Free energy of a lattice gas with plaquette interactions

Each site of the infinite square lattice is empty (0) or occupied (1). Every 2×2 block has Boltzmann weight 1 with no particle; 2 with one particle, just an adjacent pair, just a diagonal pair or four particles; and is otherwise forbidden. Bound κ = lim Z^(1/N), where Z sums these weights on a rectangle of N sites with free boundaries. The free energy per site is −kT ln κ.

Bounds are rounded outwards (lower ones down, upper ones up). Gaps and percentages come from the printed numbers.

Let λₙ and μₙ be the growth factors of Z per row on an open strip and on a cylinder, with rows of n sites. Building Z column by column instead uses a matrix S that is symmetric, because the weights are mirror symmetric. Rayleigh's principle for S, with half of a strip as trial vector, gives κ^(n−m) ≥ λₙ/λₘ for odd m < n, and tr Sⁿ gives κⁿ ≤ μₙ for even n (Calkin–Wilf).

Each growth factor is the top eigenvalue of a transfer matrix T. Rows equivalent under spatial symmetry form one class, as do those joined by a slash, which continue alike. Entry (i, j) sums the weights of all rows of class j that can follow one of class i. Rows that are forbidden, or that nothing can follow, are left out.

Strip of 1, on 0, 1: T = [1 1; 1 1], so λ₁ = 2.
Strip of 2, on 00, 01, 11: T = [1 4 2; 2 4 0; 2 0 2], so λ₂ = 6.
Cylinder of 2, joined both ways round, on 00, 01, 11: T = [1 8 4; 4 8 0; 4 0 4] has the characteristic factor x³ − 13x² − 4x + 224, so μ₂ ≈ 11.707.
Strip of 3, on 000, 001, 010/101, 011, 111: T = [1 4 8 8 4; 2 6 8 4 0; 4 8 8 0 0; 4 4 0 4 0; 4 0 0 0 4] maps (30, 30, 33, 16, 8) to (574, 568, 624, 304, 152), so 624/33 ≤ λ₃ ≤ 574/30. Numerically, λ₃ ≈ 18.964.
Cylinder of 3, on 000, 001, 011, 111: T = [1 12 24 8; 4 20 8 0; 8 8 8 0; 8 0 0 8] maps (45, 40, 30, 16) to (1373, 1220, 920, 488), so 1220/40 ≤ μ₃ ≤ 920/30. Numerically, μ₃ ≈ 30.549.
Strip of 4, on 0000, 0001, 0010, 0011, 0101, 0110, 0111, 1001, 1011, 1111: T = [1 4 8 8 16 8 16 4 16 8; 2 6 12 8 16 8 8 4 8 0; 4 12 12 8 16 0 0 8 8 0; 4 8 8 12 0 0 0 0 8 0; 8 16 16 0 16 0 0 8 0 0; 8 16 0 0 0 8 0 8 0 0; 8 8 0 0 0 0 8 0 0 0; 4 8 16 0 16 8 0 4 0 0; 8 8 8 8 0 0 0 0 8 0; 8 0 0 0 0 0 0 0 0 8] maps (32, 32, 34, 17, 36, 20, 10, 30, 18, 5) to (1912, 1880, 2016, 1004, 2128, 1168, 592, 1784, 1064, 296), so 1168/20 ≤ λ₄ ≤ 1912/32. Numerically, λ₄ ≈ 59.147.
Cylinder of 4, on 0000, 0001, 0011, 0101, 0111, 1111: T = [1 16 32 32 64 16; 4 36 32 32 16 0; 8 32 24 0 0 0; 16 64 0 32 0 0; 16 16 0 0 16 0; 16 0 0 0 0 16] maps (21, 21, 11, 25, 8, 4) to (2085, 2120, 1104, 2480, 800, 400), so 2480/25 ≤ μ₄ ≤ 2120/21. Numerically, μ₄ ≈ 100.14.

Each eigenvalue lies between a Rayleigh quotient and the largest ratio (Tv)ᵢ/vᵢ of a positive vector (Collatz–Wielandt), and what follows uses those enclosures unrounded, or the exact values. The table skips some odd n, takes the best m, and gives the least gap so far in ln κ over the estimated entropy, Δ ≈ 0.495 per site.
n | m | κ ≥ | κ ≤ | gap/Δ | time
2 | 1 | 3.0000 | 3.4217 | 27% | <0.01 s
3 | 1 | 3.0792 | – | 21% | <0.01 s
4 | 3 | 3.1188 | 3.1634 | 2.9% | <0.01 s
5 | 3 | 3.1335 | – | 1.9% | <0.01 s
6 | 5 | 3.1376 | 3.1443 | 0.43% | <0.01 s
8 | 7 | 3.1411 | 3.1423 | 0.077% | <0.01 s
10 | 9 | 3.14181 | 3.14205 | 0.015% | 0.01 s
12 | 11 | 3.141958 | 3.142005 | 0.0030% | 0.04 s
14 | 13 | 3.1419892 | 3.1419989 | 0.00062% | 0.2 s
16 | 15 | 3.1419957 | 3.1419979 | 0.00014% | 0.8 s

Parity matters here: λ₃/λ₂ = 3.161 exceeds κ and μ₃^(1/3) = 3.126 is below κ. In ln κ, the row n = 4 lies 1.5% of Δ below the best lower bound and 1.4% above the best upper one, whereas the naive λ₄^(1/4) = 2.773 lies 25% below the lower.

Altogether 1.14485817 ≤ ln κ ≤ 1.14485888. Averaging each interaction independently, like Pauling, gives κ ≈ 2 × 23/16 = 2.8750, whose logarithm lies 18% of Δ below the lower bound.